Bounds on the barrier to linearity of HAlCl

HAlCl lies in the yz plane, with z pointing from Al to Cl and H on the +y side. The geometries, and the symmetries whose lowest states are wanted, are (each labelled in its own group):
∠HAlCl | Al–H | Al–Cl | state | configuration
116° | 1.61 Å | 2.13 Å | ²A′ in Cs | 9a′² 10a′² 11a′² 3a″² 12a′² 13a′¹
150° | 1.62 Å | 2.14 Å | ²A′ in Cs | 9a′² 10a′² 11a′² 3a″² 12a′² 13a′¹
180° | 1.74 Å | 2.19 Å | ²A₁ in C₂v | 7σ² 8σ² 9σ² 3π⁴ 10σ¹

At each geometry Ĥ is the Coulomb Hamiltonian of 11 electrons (20 more are frozen) in 9 orbitals: the highest occupied orbitals of restricted Hartree–Fock in cc-pVTZ, and the virtual combinations that complete the STO-3G space by largest overlap. Its rounded integrals define a finite-basis problem, not the continuum one. Bound the energy differences, in mEh, from k Lanczos steps on each Hartree–Fock (HF) determinant. Bounds are rounded outwards. Widths are taken from the printed bounds; other table entries, intermediate steps and diagnostics use unrounded values.

As exceptions, Ritz differences, bounds on differences and percentages based on them come from bounds that are already rounded. The percentage after “at least” is rounded down.

Count each spectrum from its own HF energy (−702.064 Eh at 116°), so that the first Lanczos element is a₁ = 0. Later diagonal elements are a_k, and off-diagonal ones b_k. β is the second level rounded down, proved by an untimed Cholesky factorization of the whole matrix with its lowest state lifted. Percentages are the largest uncertified weights of excitations.
∠HAlCl | HF energy | states | second level | β | largest part of b₁² | b₁ | a₂ | b₂
116° | 0 | 3080 | 62% 12a′ → 13a′ | 211 | 11% 10a′² → 14a′² | 161.63 | 1401.10 | 515.35
150° | 18.45759 | 3080 | 44% 13a′ → 14a′ | 224 | 13% 10a′ 11a′ → 14a′ 15a′ | 162.41 | 1379.40 | 551.17
180° | 59.35452 | 1568 | 88% 9σ → 10σ | 196 | 15% 9σ → 11σ | 155.40 | 1224.34 | 591.14

The lowest Ritz value U is an upper bound, and Temple's U − σ²/(β − U) a lower one. Lehmann's, the best from the same moments, is the lowest level after adding the diagonal element that makes β an eigenvalue. Take k = 2. At 116°, U = 1401.10/2 − √(1401.10²/4 + 161.63²) ≈ −18.40, with the residual σ = 515.35×18.40/√(161.63² + 18.40²) = 58.29, so Temple gives −18.40 − 58.29²/229.40 ≈ −33.3. Lehmann's extra element is 211 + 515.35²/(1401.10 − 211 + 161.63²/211) = 413.1, which gives −31.3. At 180°, U = 1224.34/2 − √(1224.34²/4 + 155.40²) ≈ −19.42, with the residual σ = 591.14×19.42/√(155.40² + 19.42²) = 73.30, so Temple gives −19.42 − 73.30²/215.42 ≈ −44.4. Lehmann's extra element is 196 + 591.14²/(1224.34 − 196 + 155.40²/196) = 499.5, which gives −39.3.

To enclose the difference between 180° and 116° (uncertified, 56.40), start from that of the HF energies, add a bound on the first one's correlation energy, and subtract the opposite bound on the second's. The correlation energies shown use Lehmann's bound:
k | ms | correlation, 116° | correlation, 180° | Ritz difference (no bound) | Temple | Lehmann | width/difference
1 | 10 | [−123.9, 0] | [−123.3, 0] | 59.4 | [−64.0, 183.3] | [−64.0, 183.3] | 4.4
2 | 18 | [−31.3, −18.4] | [−39.3, −19.4] | 58.4 | [33.3, 73.3] | [38.4, 71.3] | 0.58
3 | 24 | [−23.1, −20.0] | [−28.0, −22.3] | 57.05 | [48.4, 61.4] | [51.3, 60.2] | 0.16
4 | 30 | [−21.8, −20.4] | [−25.4, −23.1] | 56.65 | [52.4, 59.1] | [54.3, 58.1] | 0.067
6 | 41 | [−21.08, −20.78] | [−24.16, −23.58] | 56.55 | [54.91, 57.30] | [55.97, 56.86] | 0.016
8 | 52 | [−20.969, −20.874] | [−23.97, −23.77] | 56.46 | [55.628, 56.852] | [56.258, 56.554] | 0.0052
10 | 62 | [−20.941, −20.909] | [−23.910, −23.842] | 56.42 | [56.145, 56.556] | [56.353, 56.454] | 0.0018

Against the uncertified −20.93 and −23.88, the printed upper bounds at k = 4 are off by 0.53 and 0.78, which cancel to 0.25 in their difference. In the enclosure they add, along with Lehmann's 0.87 and 1.52, to 3.7 before its own rounding. The first row to prove that 180° lies above 116° is k = 2. Correlation within this space lowers the difference by at least 4.8%.

∠HAlCl | largest weights (uncertified) | correlation, k = 10 | above 116° | kJ/mol | CCSD(T), kJ/mol
116° | 98% ROHF | [−20.941, −20.909] | 0 | 0 | 0
150° | 98% ROHF | [−22.005, −21.971] | [17.361, 17.428] | [45.58, 45.76] | 41.7
180° | 97% ROHF | [−23.910, −23.842] | [56.353, 56.454] | [147.95, 148.22] | 115.2

No other symmetry of the same spin in this space falls below these bounds. So in this model any path from 116° through the 180° geometry climbs at least 147.95 kJ/mol; other paths are not bounded. The last column, uncertified, correlates the valence electrons in all of cc-pVTZ. It puts 180° 22% below the middle of its interval, an effect of the small space that the bounds do not cover.